Proving the ground-state spin of a ring of 5 sites as the repulsion varies

The five sites have one orbital each, and the five bonds are 1–2–3–4–5 and 1–5. The Hamiltonian is H = −t Σ hᵢⱼ + U Σ nᵢ↑nᵢ↓, where hᵢⱼ = Σσ (c†ᵢσ cⱼσ + h.c.) hops along a bond. Here t = 1, so energies are in units of t.

E(S) is the finite model's lowest energy with three electrons and total spin S. Which spin is lowest at each point of 8 ≤ U ≤ 24?

Lower bounds are rounded down, intervals where the spin is proved are rounded inwards, and those that contain a crossing outwards. Percentages come from the printed intervals.

The one-electron levels are −2, −0.618 (twice) and 1.618 (twice), so three free electrons leave an open shell, with one in the two orbitals at −0.618. Values on a grid prove nothing in between, but each E is a minimum of functions linear in U, and so is concave. It therefore lies above the chord through any two lower bounds, between their points, and below the straight line ⟨H(U)⟩ of any one trial state, whose slope is that state's number of doubly occupied sites. The lower bounds below come from verified Cholesky factorizations (the numbers of multiplets are 40 for S = 1/2 and 10 for S = 3/2; 0.06 s in all), and the lines from the lowest state at each point, rounded upwards.

U | E(1/2) ≥ | line above E(1/2) | E(3/2) ≥ | line above E(3/2)
8 | −3.3836 | −3.7502 + 0.0459U | −3.2361 | −3.236
13 | −3.2325 | −3.4898 + 0.0199U | −3.2361 | −3.236
14 | −3.2139 | −3.456 + 0.0173U | −3.2361 | −3.236
24 | −3.1099 | −3.2595 + 0.0063U | −3.2361 | −3.236

Between U = 13 and 8, the chord under E(1/2) minus the line −3.236 above E(3/2) goes from 0.0035 to −0.1476, which gives S = 3/2 from 13 down to 12.89. The points were chosen one at a time, each near the middle of a long stretch that was still open. Using every interval's chords and the lines from its two ends, they decide this much:

point added | proved | share of the range left open
8 and 24 | S = 1/2 on (8, 11.2); S = 3/2 on (16.63, 24) | 34%
14 | S = 1/2 on (8, 12.71); S = 3/2 on (13.22, 24) | 3.2%
13 | S = 1/2 on (8, 12.74); S = 3/2 on (12.89, 24) | 0.94%

The doublet and the quartet cross somewhere in 12.74 ≤ U ≤ 12.89. At U = 13 their lines' slopes are 0.0199 and 0, so raising U favours the quartet.